Temple and Lehmann bounds for a sum of two powers in the p wave

In the continuum in three dimensions, H = −∇² + V(r) (ħ = 1, mass ½), with V(r) = r − 0.2/r^(3/2). Bound the lowest level E with ℓ = 1, using N-term polynomials in r times r² e^(−r) or in r² times r² e^(−0.25r²) as reduced radial functions. Errors are relative to the kinetic energy.

Bounds are rounded outwards (lower ones down, upper ones up), and Temple's parameter ρ is rounded down. Errors and the gap come from the printed numbers.

Temple's bound, E ≥ ⟨H⟩ − σ²/(ρ − ⟨H⟩) with σ² = ⟨H²⟩ − ⟨H⟩², follows from (H − E)(H − ρ) ≥ 0. It needs a ρ above ⟨H⟩ and no higher than the rest of this sector's spectrum. Interval arithmetic shows V + 2/r² ≥ 7.851 + 0.061824/sinh²(0.2r) − 6.8544 sech²(0.2r). That Pöschl–Teller potential, a constant plus α²s(s − 1)/sinh²(αr) − α²b(b + 1) sech²(αr) with α = 0.2, s = 1.84 and b = 12.6, adds −α²(b − s − 2n)² to that constant for n nodes. It therefore has its second level at 7.851 − (0.2·8.76)² ≈ 4.781, so take ρ = 4.78. For reference, node counting gives 3.2817949 < E < 3.2817950, with a kinetic energy near 1.16. The tables give the N-term Ritz upper bound, that state's variance and Temple bound, and Lehmann's lower bound. Brackets give errors from the middle of the node count's interval.

For u = r² e^(−r), Hu/u = −0.2/r^(3/2) + 4/r − 1 + r. ⟨1/r^(3/2)⟩ = 5√2 √π/32 ≈ 0.3916607, ⟨1/r⟩ = 1/2 = 0.5 and ⟨r⟩ = 5/2 = 2.5, so ⟨H⟩ ≈ 3.4216679. The square is 0.04/r³ − 1.6/r^(5/2) + 16/r² + 0.4/r^(3/2) − 8/r − 0.4/√r + 9 − 2r + r², so ⟨H²⟩ ≈ 0.0133333 − 0.5013257 + 5.3333333 + 0.1566643 − 4.0000000 − 0.2741625 + 9.0000000 − 5.0000000 + 7.5000000 ≈ 12.227843 and σ² ≈ 0.520032. Temple subtracts 0.520032/1.35833 ≈ 0.3828.
With u normalized and ru added, the matrices of 1, H and H² are S ≈ [[1, 2.5], [2.5, 7.5]], H ≈ [[3.42167, 8.86292], [8.86292, 29.4416]] and G ≈ [[12.2278, 32.5546], [32.5546, 123.256]]. From the unrounded entries, Ritz's equation is λ² − 8.63159λ + 17.7503 ≈ 0. Lehmann's bound, the best Temple bound in the span, is the root below ρ of det(G − ρH − λ(H − ρS)), here λ² − 12.5772λ + 29.2085 ≈ 0.
N | Ritz | its σ² | its Temple bound | Lehmann
1 | 3.422 (12%) | 0.520 | 3.03 (22%) | 3.03 (22%)
2 | 3.380 (8.5%) | 0.665 | 2.90 (33%) | 3.07 (18%)
3 | 3.326 (3.8%) | 0.224 | 3.17 (9.6%) | 3.255 (2.3%)
4 | 3.2874 (0.48%) | 0.0398 | 3.260 (1.9%) | 3.2721 (0.84%)
6 | 3.2839 (0.18%) | 0.0290 | 3.264 (1.5%) | 3.2788 (0.26%)
8 | 3.2818554 (0.0052%) | 0.001102 | 3.28111 (0.059%) | 3.28147 (0.028%)
At N = 8 (80 ms), the Ritz state's innermost 1% of probability carries 53% of σ², and its outermost 1% carries 30%. The node count's ρ = 4.82 would take Lehmann's bound to 3.28158 (0.019%).

For u = r² e^(−0.25r²), Hu/u = −0.2/r^(3/2) + 2.5 + r − 0.25r². ⟨1/r^(3/2)⟩ ≈ 0.41108948, ⟨r⟩ = 8√2/(3√π) ≈ 2.1276922 and ⟨r²⟩ = 5, so ⟨H⟩ ≈ 3.2954743. The square is 0.04/r³ − 1/r^(3/2) − 0.4/√r + 6.25 + 0.1√r + 5r − 0.25r² − 0.5r³ + 0.0625r⁴, so ⟨H²⟩ ≈ 0.010638 − 0.411089 − 0.286680 + 6.250000 + 0.143881 + 10.638461 − 1.250000 − 6.383076 + 2.187500 ≈ 10.899635 and σ² ≈ 0.039484. Temple subtracts 0.039484/1.4845 ≈ 0.02660.
Adding r²u gives S ≈ [[1, 5], [5, 35]], H ≈ [[3.29547, 16.2284], [16.2284, 129.297]] and G ≈ [[10.8996, 52.5394], [52.5394, 498.902]]. From the unrounded entries, Ritz's equation is λ² − 8.235423λ + 16.27327 ≈ 0. Lehmann's is λ² − 9.355973λ + 19.89881 ≈ 0.
N | Ritz | its σ² | its Temple bound | Lehmann
1 | 3.2955 (1.2%) | 0.0395 | 3.268 (1.2%) | 3.268 (1.2%)
2 | 3.2918 (0.86%) | 0.0364 | 3.267 (1.3%) | 3.269 (1.1%)
3 | 3.28248 (0.059%) | 0.00638 | 3.2782 (0.31%) | 3.2787 (0.27%)
4 | 3.28237 (0.050%) | 0.00558 | 3.2786 (0.28%) | 3.2788 (0.26%)
6 | 3.28194 (0.013%) | 0.00238 | 3.2803 (0.13%) | 3.2804 (0.12%)
8 | 3.281854 (0.0051%) | 0.00147 | 3.28087 (0.080%) | 3.28091 (0.076%)
At N = 8 (90 ms), the Ritz state's innermost 1% of probability carries 74% of σ², and its outermost 1% carries 4%.

With ρ = 4.78, the tables give at best 3.28147 ≤ E ≤ 3.281854, a gap of 0.033%.